A band-filling lower bound for the Kondo lattice model on the trellis lattice at n = 1

Spin-½ electrons move on an infinite two-dimensional lattice with sites A and B in each cell. Each site i also has a localized spin ½, labelled i′. Each cell's bonds, with the far end's cell offset in brackets, are of three types:
  α (legs): A–A(1,0), B–B(1,0), with t = 1
  β (rungs): A–B, with t = 1
  γ (between ladders): B–A(0,1), B–A(1,1), with t = 0.25
Each site has five bonds.

  H = −Σ_bonds t T_ij + Σ_sites J_K S_i·S_i′,

with T_ij = Σ_σ (c†_iσ c_jσ + h.c.), n_i = n_i↑ + n_i↓ and S_i the spin at i. Here J_K = 0.5. There is n = 1 electron per site, and e is the ground-state energy per site. How well does Pauli's principle for composite fermions bound e?

Bounds are rounded outwards (lower ones down, upper ones up). Gaps and percentages come from the printed numbers.

All sites are equivalent, so a ground state averaged over lattice symmetries and spin rotations has ⟨n_iσ⟩ = 1/2. Let F_i = (S_i′·σ)c_i, with σ the Pauli matrices, and y = S_i·S_i′. Summed over spin, c†F = 2y and F†F = (3/4)n_i − 2y. The mean anticommutators are 1 for c and 3/4 − 2⟨y⟩ for F, with no cross term, and ⟨y⟩ ≥ −3/4 makes the latter at most 9/4. For any μ and λ, H − (μ − 3λ/4)N is a quadratic form in (c, F), and each level ε of the hopping matrix gives it the block [[ε − μ, 0.125 + λ/2], [0.125 + λ/2, λ]]. Since 0 ≤ A†A ≤ {A, A†} for any sum A of these operators, the matching block of occupations lies between 0 and diag(1, 9/4). Its least energy f is the sum of the negative eigenvalues of that diagonal matrix times the form's block. They solve E² − τE + D = 0, with τ the product's trace and D its determinant. With both spins,
  e ≥ μ − 0.75λ + 2 avg f(ε),
where avg is the mean over the levels.

At wave vector k the levels solve ε² + (4 cos k₁)ε + 0.875 − 0.125 cos k₁ − 0.5 cos k₂ + 2 cos 2k₁ − 0.5 cos(k₁ + k₂) = 0. Let w sum the products of t over the walks of j steps from A to each site. By j:
    1: 1 on A(−1,0), B, A(1,0); 0.25 on B(−1,−1), B(0,−1). Σw² = 3.125.
    2: 3.125 on A; 2 on B(−1,0), B(1,0); 1 on A(−2,0), A(2,0); 0.5 on B(−2,−1), B(−1,−1), B(0,−1), B(1,−1); 0.25 on A(−1,−1), A(0,−1), A(0,1), A(1,1); 0.0625 on A(−1,0), A(1,0). Σw² = 2691/128.
The moment M_j = avg ε^j is (−1)^j w at the start, and M_2j = Σw². These and longer walks give M_1 = 0, M_2 = 3.125, M_3 = −0.375, M_4 = 2691/128, M_5 = −6.40625, M_6 ≈ 169.41, M_7 ≈ −91.926 and M_8 ≈ 1479.1. Numbers marked ≈ are rounded from exact fractions, which the later steps use.

A site's |t| add up to 3.5, so x = ε/3.5 lies in [−1, 1], and any polynomial p(x) ≤ f there gives a bound. It suffices that p ≤ 0, p ≤ τ and p² − τp + D ≥ 0, which exact root isolation confirms. The mean of x^j is M_j/3.5^j, shown rounded where it is long.
  μ = 0, λ = 0: τ = ε, D = −9/256, p = −1.694x² + 1.75x − 0.472, and 0 + 2(−0.472 − 1.694 × 25/98) gives e ≥ −1.8083.
  μ = 0, λ = 0: τ = ε, D = −9/256, p = 1.076x⁴ − 2.48x² + 1.75x − 0.357, and 0 + 2(−0.357 − 2.48 × 25/98 + 1.076 × 0.14010) gives e ≥ −1.6779.
  μ = 0, λ = 0: τ = ε, D = −9/256, p = −2.546x⁶ − 0.157x⁵ + 4.449x⁴ + 0.117x³ − 3.595x² + 1.742x − 0.27, and 0 + 2(−0.27 − 3.595 × 25/98 + 0.117 × (−3/343) + 4.449 × 0.14010 − 0.157 × (−0.012197) − 2.546 × 0.092158) gives e ≥ −1.5951.
For the last, with each entry rounded from its exact value:
ε | τ | D | roots | f | p
−3.5 | −3.500 | −0.035 | −3.510, 0.010 | −3.510 | −3.664
−2.625 | −2.625 | −0.035 | −2.638, 0.013 | −2.638 | −2.656
−1.75 | −1.750 | −0.035 | −1.770, 0.020 | −1.770 | −1.811
−0.875 | −0.875 | −0.035 | −0.913, 0.038 | −0.913 | −0.915
0 | 0 | −0.035 | −0.188, 0.188 | −0.188 | −0.270
0.875 | 0.875 | −0.035 | −0.038, 0.913 | −0.038 | −0.041
1.75 | 1.750 | −0.035 | −0.020, 1.770 | −0.020 | −0.050
2.625 | 2.625 | −0.035 | −0.013, 2.638 | −0.013 | −0.019
3.5 | 3.500 | −0.035 | −0.010, 3.510 | −0.010 | −0.260

Upper bounds come from trial states. Uncorrelated sites, filled at random so as to minimize just the on-site terms, have energy −0.375. A Fermi sea among frozen local spins (hardly any net spin) gives e ≤ −1.4669. Separate strips holding 3/5 of the bonds, in matrix-product states of bond dimension 120, give e ≤ −1.4599. A gap is the distance from a lower bound to −1.4669, relative to the energy −0.375 + 1.4669 = 1.0919 gained over the uncorrelated sites.

Higher degrees use longer walks:
highest degree allowed | μ | λ | lower bound | gap | seconds
2 | 0 | 0 | −1.8083 | 31% | 0.2
4 | 0 | 0 | −1.6779 | 19% | 0.2
6 | 0 | 0 | −1.5951 | 12% | 0.2
8 | −0.01 | 0.02 | −1.5649 | 9.0% | 0.3
12 | 0.01 | 0.02 | −1.5482 | 7.4% | 0.4
16 | 0.01 | 0.01 | −1.5417 | 6.9% | 0.6
24 | 0.02 | 0.02 | −1.5386 | 6.6% | 1

Bounding the two parts of H separately gives −1.4672 for the free band (at degree 24) and −0.375 for the on-site term, or −1.8422 together, a gap of 34%. The table's last row closes 81% of that. With λ = 0, which leaves out the identity for F†F, degree 24 gives −1.5441 in place of −1.5386.

Anderson's bound instead spreads one cell of H − μN over equivalent terms of an operator h on the sites A00 B00 B10 A11, numbered from 1, and takes its lowest level over all particle numbers. Sites are named by position, so B10 is site B of cell (1,0). The best weights, at μ = 0.19, round to
  h = −2 T_23 − T_12 − 0.44 T_24 − 0.06 T_34 + 0.99 S_2·S_2′ + 0.01 S_3·S_3′ + 0.06 n_1 − 0.19 n_2 − 0.24 n_3 − 0.01 n_4.
With 0, 1, 2, … electrons the lowest levels are about 0.00, −2.87, −4.971, −4.976, −4.976, −4.971, −4.964, −3.25, −0.76. The proved minimum gives e ≥ [−4.9757 + 0.19 × 2]/2 ≥ −2.2979. A separate certificate, not shown, has less rounded coefficients, and its own minimum over all particle numbers gives −2.2963.
Below, J_K varies, and new upper bounds are from mean-field states.
J_K | separate parts | degree 24 | cluster | upper bound
0.125 | −1.5610 | −1.4726 | −2.2843 | −1.4580
0.25 | −1.6547 | −1.4881 | −2.2868 | −1.4601
0.5 | −1.8422 | −1.5386 | −2.2963 | −1.4669
1 | −2.2172 | −1.7044 | −2.3372 | −1.4939
2 | −2.9672 | −2.1783 | −2.5392 | −1.5869
The cluster never beats the degree-24 bound here.

Result: −1.5386 ≤ e ≤ −1.4669, a gap of 6.6%. The lower bound comes from band filling at degree 24, by a separate certificate that is not shown.